Band minimum with Rashba spin–orbit coupling, in a centred rectangular lattice with plane group cm

A spin-½ particle in the infinite plane has H = p² + 0.6 p₁σy − 0.6 p₂σx + V, where p₁ and p₂ are the components of −i∇ along ∇x and across it (on the side of ∇y), and

V = 0.3 C₁ + 0.2 C₂ + 0.3 C₃
C₁ = cos x cos y
C₂ = cos 2y
C₃ = sin 2y

The coordinates are the phases bᵢ·r of the conventional cell's reciprocal basis, so ∇² = ∂x² + 0.5∂y², with energies in units of ħ²b₁²/2m. Reciprocal vectors G = (h, j) have integer entries with h + j even, and |G|² = h² + 0.5j². Bound its least energy E₁ over all Bloch vectors.

Bounds are rounded outwards (lower ones down, upper ones up), and squared distances are rounded up. Percentages come from the printed numbers.

Term by term V ≥ −(0.3×1 + 0.2×1 + 0.3×1) = −0.8, and subdividing the cell proves V ≥ v = −0.525. First bound E₀, the least energy of p² + V, whose eigenfunction is positive and so fully symmetric.

function | t = p² | mean square
f₁ = 1 | 0 | 1
f₂ = cos x cos y | 1.5 | 1/4
f₃ = cos x sin y | 1.5 | 1/4
f₄ = cos 2y | 2 | 1/2
f₅ = sin 2y | 2 | 1/2
f₆ = cos x sin 3y | 5.5 | 1/4
f₇ = cos 4y | 8 | 1/2
f₈ = sin 4y | 8 | 1/2

C₁f₁ = f₂
C₂f₁ = f₄
C₃f₁ = f₅
Vf₁ = 0.3 f₂ + 0.2 f₄ + 0.3 f₅
C₁f₅ = (1/2) f₃ + (1/2) f₆
C₂f₅ = (1/2) f₈
C₃f₅ = (1/2) f₁ − (1/2) f₇
Vf₅ = 0.15 f₁ + 0.15 f₃ + 0.15 f₆ − 0.15 f₇ + 0.1 f₈

Orthogonal to f₁ and f₅, p² + V ≥ t + v ≥ 1.5 − 0.525 = 0.975. So E = −0.057 is a lower bound if the Schur complement of p² + V − E on f₁ and f₅ is nonnegative. Each other function lowers that by at most the product of its couplings over t + v − E, which leaves [[a, b], [b, c]], with
a = 0.057 − 0.0225/1.032 − 0.02/1.532 ≥ 0.0221
c = 1.0285 − 0.005625/1.032 − 0.005625/5.032 − 0.01625/7.532 ≥ 1.0197
b = 0.15
As a > 0 and ac ≥ b², E₀ ≥ −0.057. From above, f₁ + u f₅ has energy (0.3 u + u²)/(1 + 0.5 u²), and u = −0.15 gives E₀ ≤ −0.022. More functions give −0.04486 ≤ E₀ ≤ −0.04485.

Without V the least energy is min [p² − 0.6 |p|] = −0.09, so E₁ ≥ −0.6150. Multiplying the minimizing spinor plane wave by that eigenfunction gives E₁ ≤ E₀ − 0.09 ≤ −0.1348. Completing squares, H = (p₁ + 0.3σy)² + (p₂ − 0.3σx)² − 0.18 + V. A gauge field, even a matrix one, can't bring the kinetic energy below that of the spinor's modulus, so this diamagnetic inequality gives E₁ ≥ E₀ − 0.18 ≥ −0.2249. Or give a share s of p² to the spin terms and the rest to V, and add the two parts' least energies. These rows include the best of s = 0.1, 0.2, …, 0.9:

s | spin part ≥ | lattice part ≥ | E₁ ≥
0.4 | −0.2250 | −0.0718 | −0.2968
0.6 | −0.1500 | −0.1021 | −0.2521
0.8 | −0.1125 | −0.1740 | −0.2865

V's symmetries, with the spin turned to match, and time reversal leave 1/4 of the zone, a quadrilateral with corners Γ = (0, 0), (0, 1), (3/4, 0) and (1/4, 1). Keep 86 spinor waves, and use H ≥ p² − 0.6 |p| − 0.525 on the rest, with |p| ≥ |G| − max |k|, in a Schur complement at energy 0.6, to get a lower matrix. Cut the domain into cells, and let μ be the lower matrix's least eigenvalue at k, which is at most the lowest band there. For any point c, μ − |k − c|² is concave in k, so its least value at the corners bounds the whole cell. With rounded entries, eight triangles give E₁ ≥ −0.1522:

corners | μ there | c | squared distance to c | least difference
Γ, (0, 1), (1/8, 1/2) | −0.0548, 0.0090, −0.1333 | (0, 0.44) | 0.0968, 0.1568, 0.0175 | −0.1516
Γ, (1/4, 1/4), (1/8, 1/2) | −0.0548, −0.1404, −0.1333 | (0.19, 0.35) | 0.0974, 0.0086, 0.0155 | −0.1522
Γ, (3/8, 0), (1/4, 1/4) | −0.0548, −0.1364, −0.1404 | (0.3, 0.12) | 0.0972, 0.0129, 0.0110 | −0.1520
(1/8, 1/2), (0, 1), (1/4, 1) | −0.1333, 0.0090, −0.0131 | (0.13, 0.54) | 0.0009, 0.1227, 0.1202 | −0.1342
(1/8, 1/2), (1/2, 1/2), (1/4, 1) | −0.1333, −0.0501, −0.0131 | (0.2, 0.5) | 0.0057, 0.0900, 0.1275 | −0.1406
(1/4, 1/4), (3/8, 0), (1/2, 1/2) | −0.1404, −0.1364, −0.0501 | (0.31, 0.14) | 0.0097, 0.0141, 0.1009 | −0.1510
(1/4, 1/4), (1/2, 1/2), (1/8, 1/2) | −0.1404, −0.0501, −0.1333 | (0.2, 0.36) | 0.0086, 0.0998, 0.0155 | −0.1499
(3/8, 0), (3/4, 0), (1/2, 1/2) | −0.1364, −0.0131, −0.0501 | (0.4, 0.1) | 0.0057, 0.1275, 0.0900 | −0.1421

Ritz's value at about (0.301, 0), found by the bisection below, gives E₁ ≤ −0.141555. The slack is the distance to the best upper bound, as a share of E₀ − E₁ ≈ 0.0967. Now bisect the worst cell repeatedly, each half keeping its parent's bound if that is better. Here the corner values and distances aren't rounded.

method | E₁ ≥ | slack | time
diamagnetic | −0.2249 | 86% | –
sharing, s = 0.6 | −0.2521 | 114% | –
two triangles | −0.2356 | 97% | 16 ms
eight triangles | −0.1504 | 9.1% | 90 ms
30 triangles | −0.1432 | 1.7% | 0.3 s
120 triangles | −0.141556 | 0.0010% | 1.3 s

So −0.141556 ≤ E₁ ≤ −0.141555. At Γ the band is at least −0.0548, so the minimum isn't there. The spin terms gain between 1.07 and 1.08 times what they do without V. At other couplings:

spin–orbit terms times | E₀ − E₁ | without V | a near-best k
0.5 | [0.0240, 0.0241] | 0.0225 | (0.15, 6×10⁻⁵)
1 | [0.0966, 0.0968] | 0.0900 | (0.30, 0)
1.5 | [0.2212, 0.2213] | 0.2025 | (0.47, 0)